Exactly solvable pieces for the mixed-spin (1, 3/2) Heisenberg model on the bond-decorated Shastry–Sutherland lattice, J = (1, 1/3, 1)

Spins 1 (A and B sites) and 3/2 (C sites) sit on the infinite Shastry–Sutherland lattice with an extra site on every bond. Its 2D cell has 14 sites (A1 to A4, B1 to B8, C1, C2), and B6(0,−1) is B6 shifted by (0,−1) cells. Each cell's 20 bonds form three symmetry classes:
class 1, J₁ = 1: A1–B3, A1–B4, A2–B2, A2–B5, A3–B6(0,−1), A3–B8, A4–B1, A4–B7 (making three-site paths)
class 2, J₂ = 1/3: A1–B1, A1–B2, A2–B4(1,0), A2–B6, A3–B5, A3–B7, A4–B3(0,−1), A4–B8(−1,0) (making three-site paths)
class 3, J₃ = 1: A1–C1, A2–C2, A3–C1(1,−1), A4–C2 (making three-site paths)
H = Σ J Sᵢ·Sⱼ counts each bond once, with ħ = 1. Bound the ground-state energy per site, e.

Decimal bounds are rounded outwards (lower ones down, upper ones up). Gaps and percentages come from the printed numbers.

Let cₖ be the mean of ⟨S·S⟩ over class k. The classes have 4/7, 4/7 and 2/7 bonds per site, so e = (4/7)c₁ + (4/21)c₂ + (2/7)c₃. An operator inequality on a small piece, averaged over its symmetry copies, constrains c₁, c₂ and c₃ in any state. Minimizing e under such constraints gives a lower bound. A piece's sites are numbered as listed, and a sum of spins shares its letter with its quantum number.

Single bonds allow −2 ≤ c₁, c₂ ≤ 1 for spins 1 and 1 and −5/2 ≤ c₃ ≤ 3/2 for spins 1 and 3/2, so e ≥ −47/21, with the optimum c = (−2, −2, −5/2).

Stars.
(a) On the three-arm star {A1, B3, B4, C1}, K = S₂+S₃+S₄ and T = S₁+K give S₁·K = (1/2)T(T+1) − (1/2)K(K+1) − 1, with minimum −9/2 at (K, T) = (7/2, 5/2) (next −7/2 at (5/2, 3/2), then −5/2 at (3/2, 1/2)). Its bonds 1–2, 1–3 (class 1) and 1–4 (class 3) give 2c₁ + c₃ ≥ −9/2, which the last optimum's −13/2 violates.
(b) On the four-arm star {A1, B1, B3, B4, C1}, K = S₂+S₃+S₄+S₅ and T = S₁+K give S₁·K = (1/2)T(T+1) − (1/2)K(K+1) − 1, with minimum −11/2 at (K, T) = (9/2, 7/2) (next −9/2 at (7/2, 5/2), then −7/2 at (5/2, 3/2)). Its bonds 1–3, 1–4 (class 1), 1–2 (class 2) and 1–5 (class 3) give 2c₁ + c₂ + c₃ ≥ −11/2, which the last optimum's −17/2 violates.
By (a) and (b), e = (2/21)(2c₁ + c₃) + (4/21)(2c₁ + c₂ + c₃) ≥ −3/7 − 22/21 = −31/21, now at c = (−9/8, −1, −9/4).

Trial states give upper bounds.
Put B1, B2, B3, B4, B5, B6, B7, B8, C1 and C2 down and A1, A2, A3 and A4 up in every cell. Then 8 of 8, 8 of 8 and 4 of 4 bonds are antiparallel, so c = (−1, −1, −3/2) and e ≤ −25/21 < −1.1904.
On each antiparallel bond of class 1 or 3, with i up and j down, now apply exp(−2iθ SˣᵢSʸⱼ), and write s = sin θ, u = cos θ. These gates commute, and a partner of spin S shortens a site's mean spin by u^(2S). Summing 2S over a site's partners gives m = 7 (A1, A2, A3, A4), 2 (B1, B2, B3, B4, B5, B6, B7, B8) and 4 (C1, C2). With g = uᵐ⁻¹, a gated bond's ⟨S·S⟩ is multiplied by gᵢgⱼ + s(gᵢ + gⱼ), and any other's by u^(2S) for each partner that its ends don't share:
  c₁ = −u⁷ − su − su⁶
  c₂ = −u⁹
  c₃ = −(3/2)u⁹ − (3/2)su³ − (3/2)su⁶
At s = 0.19, c ≈ (−1.2359, −0.8475, −1.7962) and e ≤ −1.3808.
Or isolate the three-arm stars {A1, B3, B4, C1} and {A4, B1, B7, C2} and the two-arm stars {A2, B2, B5} and {A3, B8, B6(0,−1)}, repeated in every cell. Rotation-averaged ground states make all other bonds vanish. On {A1, B3, B4, C1}, the levels are those of (a). On {A2, B2, B5}, K = S₂+S₃ and T = S₁+K give S₁·K = (1/2)T(T+1) − (1/2)K(K+1) − 1, with minimum −3 at (K, T) = (2, 1). So e ≤ (−2 × 9/2 − 2 × 3)/14 = −15/14 < −1.0714.

Each row keeps the pieces above it, except in the last column. Gaps run from the exact fractions above to the −1.3808 of the gated state, relative to its magnitude.
pieces added | inequalities kept for these pieces (the strongest for each left side) | e ≥ | gap | e ≥ from these and single bonds
single bonds | 6 | −2.2381 | 62% | −2.2381
stars | 14 | −1.4762 | 6.9% | −1.4762
Of the inequalities kept in all rows together, twelve aren't printed above, as no bound in the table needs them.

So −1.4762 ≤ e ≤ −1.3808. The gated state leaves slack 0.2320 in (a) and 0.3845 in (b). Multiplied by 2/21 and 4/21, that is 23% and 77% of the gap of 0.0954. With e ≤ −1.3808, the inequalities above force c₁ ≤ −0.499; c₂ ≤ −0.499; c₃ ≤ 0.501.

Varying J₂ alone also uses:
  2c₂ + c₃ ≥ −9/2, from equal weights on the three-arm star {A1, B1, B2, C1}
  2c₁ + 2c₂ ≥ −5, from equal weights on the four-arm star {A1, B1, B2, B3, B4}
  2c₁ + 2c₂ + c₃ ≥ −13/2, from equal weights on the five-arm star {A1, B1, B2, B3, B4, C1}
The bound is then a broken line:
J₂ | optimal c | e ≥
0 to 1 | (−9/8, −1, −9/4) | −9/7 − (4/7)J₂
1 to 2 | (−1, −3/2, −3/2) | −1 − (6/7)J₂